The quadrupole polarizability of Hulthén's screened hydrogen atom (screening 1/5), in three dimensions

One particle moves in the 3D continuum with H = −½∇² + V and V = −(1/5)/(exp(r/5) − 1). The positive function ψ = [exp(−9r/10) − exp(−11r/10)]/r solves Hψ = Eψ with E = −81/200, and so is the ground state. For W = r² P₂(cos θ), bound α = 2⟨Wψ|(H − E)⁻¹|Wψ⟩/⟨ψ|ψ⟩ from both sides, using only averages in ψ. Bounds are rounded outwards. Widths are taken from the printed bounds; other table entries, intermediate steps and diagnostics use unrounded values.

As an exception, percentages come from the printed numbers.

The density ψ² has ⟨r²⟩ = 59701/19602, ⟨r³⟩ ≈ 7.69124, ⟨r⁴⟩ ≈ 23.3464, ⟨r⁵⟩ ≈ 82.8167 and ⟨r⁶⟩ ≈ 336.302. With u = rψ′/ψ, ⟨u²r²⟩ ≈ 22.8046, ⟨u²r³⟩ ≈ 80.6249 and ⟨u²r⁴⟩ ≈ 326.314, and by parts ⟨2urᵏ⟩ = −(k + 3)⟨rᵏ⟩. The angular factor Y = P₂(cos θ) has mean square 1/5, and −r²∇²Y = 6Y.

For a trial response Fψ, the energy above E is ½⟨|∇F|²⟩, so Hylleraas's principle reads α ≥ ⟨4FW − |∇F|²⟩. With F = f(r)Y this is (1/5)⟨4fr² − f′² − 6f²/r²⟩. The best multiple of r² gives Kirkwood's α ≥ (1/5)×46.693²/(298505/9801) ≈ 14.31. Adding r³ gives the matrix [30.4566, 92.2948; 92.2948, 350.197] and source v = (46.6929, 165.633), so f = 0.4957 r² + 0.3423 r³ and α ≥ (1/5)×79.8470 ≈ 15.969.

From above, take any flow J that carries the induced charge, −∇·(ψ²J) = 2ψ²W. Then ⟨4FW − |∇F|²⟩ = ⟨|J|² − |J − ∇F|²⟩, so α ≤ ⟨|J|²⟩ (Thomson's principle), with no need for a gap. For J = aY r̂ + br∇Y, any a(r) fixes 6b = 2r³ + ra′ + (2 + 2u)a, and α ≤ (1/5)⟨a² + 6b²⟩. A purely angular flow gives α ≤ (2/15)⟨r⁶⟩ ≈ 44.85. For a = cr, the bound is (1/30)[1345.21 − 2×186.771c + Bc²], with B = 4×22.8046 − 15×(59701/19602) ≈ 45.534. At c ≈ 4.102 it is α ≤ 19.31. Two terms have B = [45.5336, 137.910; 137.910, 511.479] and the source 4v, so a = 0.9741 r + 1.033 r² and α ≤ 15.970.

With n terms on each side (powers 2, 3, 4, 5, … in f, and one lower in a):
n | ms | α ≥ | α ≤ | width/α
1 | 1 | 14.3 | 19.4 | 32%
2 | 4 | 15.96940 | 15.96960 | 0.0013%
3 | 7 | 15.96945042 | 15.96945059 | 1.1×10⁻⁶%

Before rounding, the width is exactly ⟨|J − ∇F|²⟩. The flow accounts for 67% of it at n = 1 and 75% at n = 2. Kirkwood's value, 14.3169, is 10% too low. Read backwards with the last row, Unsöld's α ≤ 2⟨W²⟩/Δ limits the gap Δ from E to this channel's spectrum to at most 0.5848, which says less than the continuum's threshold, 81/200 above E.